Weighted Anderson clusters for the spin-3/2 Heisenberg chain with biquadratic exchange

Each site n ∈ ℤ has a spin Sₙ of length 3/2 (ħ = 1), and

H = Σₙ [Sₙ·Sₙ₊₁ − 0.5 (Sₙ·Sₙ₊₁)²].

Bound the ground-state energy per site, e, by sharing each coupling among its copies in a finite cluster, equally and then optimally.

Gaps come from the printed, rounded bounds.

If the translates of K add up to H, then e is at least K's lowest level. All bounds are verified and rounded outwards. On S₁S₂, equal shares give

K = S₁·S₂ − (1/2) (S₁·S₂)².

The sectors of K begin at −10.78125 for total spin 0 (1 multiplet), −6.53125 for 1 (1), −1.03125 for 2 (1) and −0.28125 for 3 (1). So e ≥ −10.78125.

On S₁…S₅, equal shares give

K = (1/4) (S₁·S₂ + S₂·S₃ + S₃·S₄ + S₄·S₅) − (1/8) [(S₁·S₂)² + (S₂·S₃)² + (S₃·S₄)² + (S₄·S₅)²].

The lowest sectors of K begin at −6.884 for total spin ½ (20 multiplets), −7.8295 for 3/2 (34), −6.541 for 5/2 (36) and −5.170 for 7/2 (30). So e ≥ −7.830.

The lowest multiplet has ⟨S₁·S₂⟩ = −3.21, ⟨S₂·S₃⟩ = −2.47, ⟨S₃·S₄⟩ = −2.47 and ⟨S₄·S₅⟩ = −3.21; ⟨(S₁·S₂)²⟩ = 11.24, ⟨(S₂·S₃)²⟩ = 8.72, ⟨(S₃·S₄)²⟩ = 8.72 and ⟨(S₄·S₅)²⟩ = 11.24. To first order, moving part of a positive coupling to a copy with a higher mean, or of a negative coupling to a copy with a lower mean, raises the level. Optimizing and rounding gives

K = 0.1 S₁·S₂ + 0.4 S₂·S₃ + 0.4 S₃·S₄ + 0.1 S₄·S₅ − 0.1 (S₁·S₂)² − 0.15 (S₂·S₃)² − 0.15 (S₃·S₄)² − 0.1 (S₄·S₅)².

The lowest sectors of K begin at −7.066 for total spin ½, −7.6775 for 3/2, −6.877 for 5/2 and −6.111 for 7/2. So e ≥ −7.678.

Matrix-product states of bond dimension χ give e ≤ −6.965 (χ = 2), −7.330 (χ = 4), −7.419 (χ = 8), −7.435 (χ = 16), −7.440 (χ = 32) and −7.441 (χ = 48). The table has each cluster's lower bound with equal shares, that level's total spin, and the bound with optimized shares. A gap is the distance to −7.441 as a fraction of that bound's depth below the infinite-temperature energy of −2.34375.

cluster | states | equal shares | total spin | gap | optimized | gap | time
S₁S₂ | 16 | −10.78125 | 0 | 66% | −10.78125 | 66% | 0.01 s
S₁S₂S₃ | 64 | −8.017 | 3/2 | 11% | −8.017 | 11% | 0.01 s
S₁…S₄ | 256 | −8.422 | 0 | 19% | −8.017 | 11% | 0.03 s
S₁…S₅ | 1024 | −7.830 | 3/2 | 7.6% | −7.678 | 4.6% | 0.1 s
S₁…S₆ | 4096 | −7.988 | 0 | 11% | −7.677 | 4.6% | 0.4 s
S₁…S₇ | 16384 | −7.733 | 3/2 | 5.7% | −7.569 | 2.5% | 0.9 s

So −7.569 ≤ e ≤ −7.441. The lower bound comes from the row S₁…S₇, by a separate certificate that is not printed. Optimized, S₁…S₅ already beats the −7.733 of seven spins with equal shares. On S₁…S₆ optimizing gains 0.311. With the rest kept equal, reweighting Sₙ·Sₙ₊₁ alone recovers 91% of the unrounded gain; (Sₙ·Sₙ₊₁)² alone, 95% (separate gains need not add up).

On S₁…S₇, the rounded shares below, listed from left to right, prove e ≥ −7.571. This cluster's −7.569 in the table above uses the shares before rounding. At the optimum, some state of the lowest level gives all copies of a term one mean. The means are uncertified.

term | copies' means at equal shares | new shares | common mean at the optimum | trial state
Sₙ·Sₙ₊₁ | −3.29, −2.32, −2.80, −2.80, −2.32, −3.29 | 0.04, 0.19, 0.27, 0.27, 0.19, 0.04 | −2.783 | −2.749
(Sₙ·Sₙ₊₁)² | 11.61, 8.31, 9.64, 9.64, 8.31, 11.61 | −0.05, −0.08, −0.12, −0.12, −0.08, −0.05 | 9.572 | 9.384

Periodic rings have the uncertified energies per site −7.6750 for 6 sites (below [−7.569, −7.441]), −6.9493 for 7 (above) and −7.5668 for 8 (inside).

With coupling J on (Sₙ·Sₙ₊₁)², the cluster S₁…S₅ has these rounded best shares. The upper bounds use χ ≤ 16.

J | equal-share bound | shares of Sₙ·Sₙ₊₁ | (Sₙ·Sₙ₊₁)² | e ≥ | e ≤
−0.25 | −5.352 | 0.1, 0.4, 0.4, 0.1 | −0.05, −0.075, −0.075, −0.05 | −5.267 | −5.107
−0.75 | −10.336 | 0.1, 0.4, 0.4, 0.1 | −0.15, −0.225, −0.225, −0.15 | −10.121 | −9.791
−1 | −12.857 | 0.1, 0.4, 0.4, 0.1 | −0.2, −0.3, −0.3, −0.2 | −12.584 | −12.165
−1.5 | −17.924 | 0.25, 0.25, 0.25, 0.25 | −0.25, −0.5, −0.5, −0.25 | −17.543 | −16.948